The first electron miniband of a GaAs/AlGaAs superlattice with three layers in 8.8 nm

At zero in-plane momentum, an electron's envelope u(z) has H = −(d/dz) p (d/dz) + V, with p = (38.1/m) meV nm² for a relative mass m. These model layers repeat without end:

layer | material | d (nm) | V (meV) | m
1 | Al0.4Ga0.6As | 0.8 | 330 | 0.1
2 | GaAs | 6 | 0 | 0.067
3 | Al0.1Ga0.9As | 2 | 85 | 0.075

Enclose miniband 1 for all Bloch vectors, in meV.

All bounds are rounded outwards (lower ones down, upper ones up). Widths, gaps and percentages come from the printed bounds.

A free (Neumann) cut lets u jump, so it can only lower the levels. A hard (Dirichlet) one forces u = 0, and can only raise them. Neither leaves any dependence on the Bloch vector. Cutting all three interfaces leaves boxes with levels V + p(jπ/d)², from j = 0 if free and j = 1 if hard. Here p ≈ 381, 569, 508 and pπ²/d² ≈ 5875, 156, 1253. Rounded outwards, the free levels start 0, 85 and the hard ones 156, 624.

Each level is certified by a count. A layer's solution with end values u and w gives ⟨H − E⟩ = a(u² + w²) − 2buw, where q = √(|E − V|/p), a = pq cot qd and b = pq/sin qd (hyperbolic if E < V). Adding these forms gives an exact Schur complement, a cyclic matrix in which neighbouring interfaces couple by −b (the last by +b if u is antiperiodic). So the levels below E number Σ ⌊qd/π⌋, over layers with E > V, plus that matrix's negative pivots (Wittrick–Williams).

By Floquet theory the bottom of miniband 1 is the first periodic level. At E = 36.9, with p and q unrounded in the later columns:

layer | E − V | q | qd | a | b
1 | −293.1 | 0.8771 | 0.702 | 551.96 | 439.30
2 | 36.9 | 0.2547 | 1.528 | 6.14 | 144.99
3 | −48.1 | 0.3077 | 0.615 | 285.29 | 238.65

From the interface before layer 1, the diagonal is 837.25, 558.10, 291.43 and the corner entry −238.65. These rounded entries have pivots 837, 328, 0.54, of the same signs as the exact ones, so the count is 0 + 0 = 0 and the bottom is above 36.9.

The top of miniband 1 is the first antiperiodic level. At E = 71.7:

layer | E − V | q | qd | a | b
1 | −258.3 | 0.8234 | 0.659 | 543.2165 | 443.4770
2 | 71.7 | 0.3551 | 2.131 | −126.5177 | 238.2843
3 | −13.3 | 0.1618 | 0.324 | 262.8054 | 249.6202

From the interface before layer 1, the diagonal is 806.0219, 416.6988, 136.2877 and the corner entry 249.6202. These rounded entries have pivots 806, 173, −0.020, of the same signs as the exact ones, so the count is 0 + 1 = 1 and the top is below 71.7.

Bisecting on the same count gives the levels for each choice of cut:

cut at | bottom ≥ | top ≤ | excess over the last row's width | time
every interface | 0 | 156 | 349% | –
middle of layer 1 only | 34.6 | 74.1 | 14% | 50 ms on average
middle of layer 2 only | 36 | 150 | 228% | –
middle of layer 3 only | 31.7 | 77.6 | 32% | –
no cut | 36.95 | 71.70 | – | 25 ms

The free cut in layer 1 loses about 2.4 at the bottom. Adding γu² just after it and subtracting γu² just before it changes nothing in the uncut crystal, but makes the bound 36.35 at γ = 34, 36.95 at γ = 69 and 33.83 at γ = 140 meV nm. These γ are chosen from the uncut crystal's edge state, as about half, once and twice its p(du/dz)/u ≈ 68.9 there.

With no cut, the bottom is also at most 36.96 and the top at least 71.69, so the width lies in [34.73, 34.75]. Miniband 2 starts in [153.80, 153.81], so the gap above lies in [82.10, 82.12].